Magnetization steps of spins 1/2 on a ring of 3 linked tetrahedra

All 12 sites have spin s = 1/2. H = Σ J Sᵢ·Sⱼ over 21 bonds:
J = 1 on the path 1–2–…–12, 1–3, 1–4, 1–12, 2–4, 5–7, 5–8, 6–8, 9–11, 9–12, 10–12
Bound the lowest energy E(S) of each total spin. With M the total Sᶻ, which M are provably the ground state's in H − hM?

Bounds on E(S) are rounded outwards (lower ones down, upper ones up). Gaps, steps and percentages come from the printed numbers.

The polarized state has E(6) = 21×0.25 = 5.25. A magnon Σ uᵢS⁻ᵢ lowers this by ε if εuᵢ = Σⱼ J sⱼ(uᵢ − uⱼ). Here Σⱼ J sⱼ is 2 on {1,4,5,8,9,12} and 1.5 on {2,3,6,7,10,11}, which leads to ε(ε − 2)⁶(ε − 3)(ε² − 3ε + 3/4)² = 0. The largest ε is 3. Magnons are bosons whose hard cores and SᶻSᶻ repulsion (J > 0) only raise the energy, so E(6 − k) ≥ 5.25 − 3k, and ε is the saturation field. A mode with this ε has u = 1 on {1,5,9} and −1 on {4,8,12}, and 0 elsewhere.

For S = 3, split H − M into solvable pieces, whose minima add up to a lower bound. S(A) sums the spins on the sites A, and a ⊗ b → c gives the sizes of two spins and of their sum. M′ is a piece's own M:
  S₁·S₁₂ is least at 1/2 ⊗ 1/2 → 0: −0.75; likewise S₄·S₅ and S₈·S₉
  0.5 S(1,2,3,4)² − M′ is least at spin 0: 0.5×0 − 1×0 = 0; likewise S(5,6,7,8)² and S(9,10,11,12)²
The pieces' fields total 1 on every site. Subtract the squares' s(s+1) terms, 4.5. The sum is −3×0.75 − 4.5 = −6.75, so at M = S, E(S) ≥ −6.75 + S.

A moment bound minimizes ⟨H⟩ requiring only ⟨O†O⟩ ≥ 0 for spin polynomials O of a given degree (at degree 3, scalars and vectors on connected sites), and that S² acts as S(S+1) in the moments used. From degree 2 it also uses two facts about a sector's lowest state: ⟨[H, Sᵢ·Sⱼ×Sₖ]⟩ = 0, and ⟨[O, [H, O]]⟩ ≥ 0 for O = Σ c Sᵢ·Sⱼ. At S = 3 the sizes are 9 (<0.1 s), 115 (0.2 s) and 284 (0.4 s) moments. Certified bounds on E(S), with the pieces retuned for each S:
S | multiplets | magnons ≥ | pieces ≥ | degree 1 ≥ | degree 2 ≥ | degree 3 ≥ | trial ≤
5 | 11 | 2.250 | 2.250 | −1.737 | 2.242 | 2.249 | 2.250
4 | 54 | −0.750 | −0.750 | −3.417 | −0.537 | −0.455 | −0.448
3 | 154 | −3.750 | −3.750 | −4.751 | −2.573 | −2.521 | −2.504
2 | 275 | −6.750 | −4.750 | −5.751 | −3.809 | −3.720 | −3.664
1 | 297 | −9.750 | −5.750 | −6.417 | −4.624 | −4.553 | −4.503
0 | 132 | −12.750 | −6.750 | −6.751 | −5.053 | −5.053 | −5.052

Relative to the spectrum's width, about 5.25 + 5.052 = 10.302, the worst gaps to the trial energies are 75% for magnons (at S = 0), 16% for pieces (at S = 0), 39% for degree 1 (at S = 5), 1.4% for degree 2 (at S = 2) and 0.54% for degree 3 (at S = 2).

M = S is lowest wherever its trial energy − hS is below the lower bound − hS′ of every other spin S′. That proves these steps below saturation:
  M = 0 between h = 0 and −4.553 + 5.052 = 0.499
  M = 1 between h = −4.503 + 5.053 = 0.55 and −3.72 + 4.503 = 0.783
  M = 2 between h = −3.664 + 4.553 = 0.889 and −2.521 + 3.664 = 1.143
  M = 3 between h = −2.504 + 3.72 = 1.216 and −0.455 + 2.504 = 2.049
  M = 4 between h = −0.448 + 2.521 = 2.073 and 2.25 + 0.448 = 2.698
  M = 5 between h = 2.25 + 0.455 = 2.705 and 5.25 − 2.25 = 3
The widest of these, at 1/2 of the full M, spans 28% of the saturation field.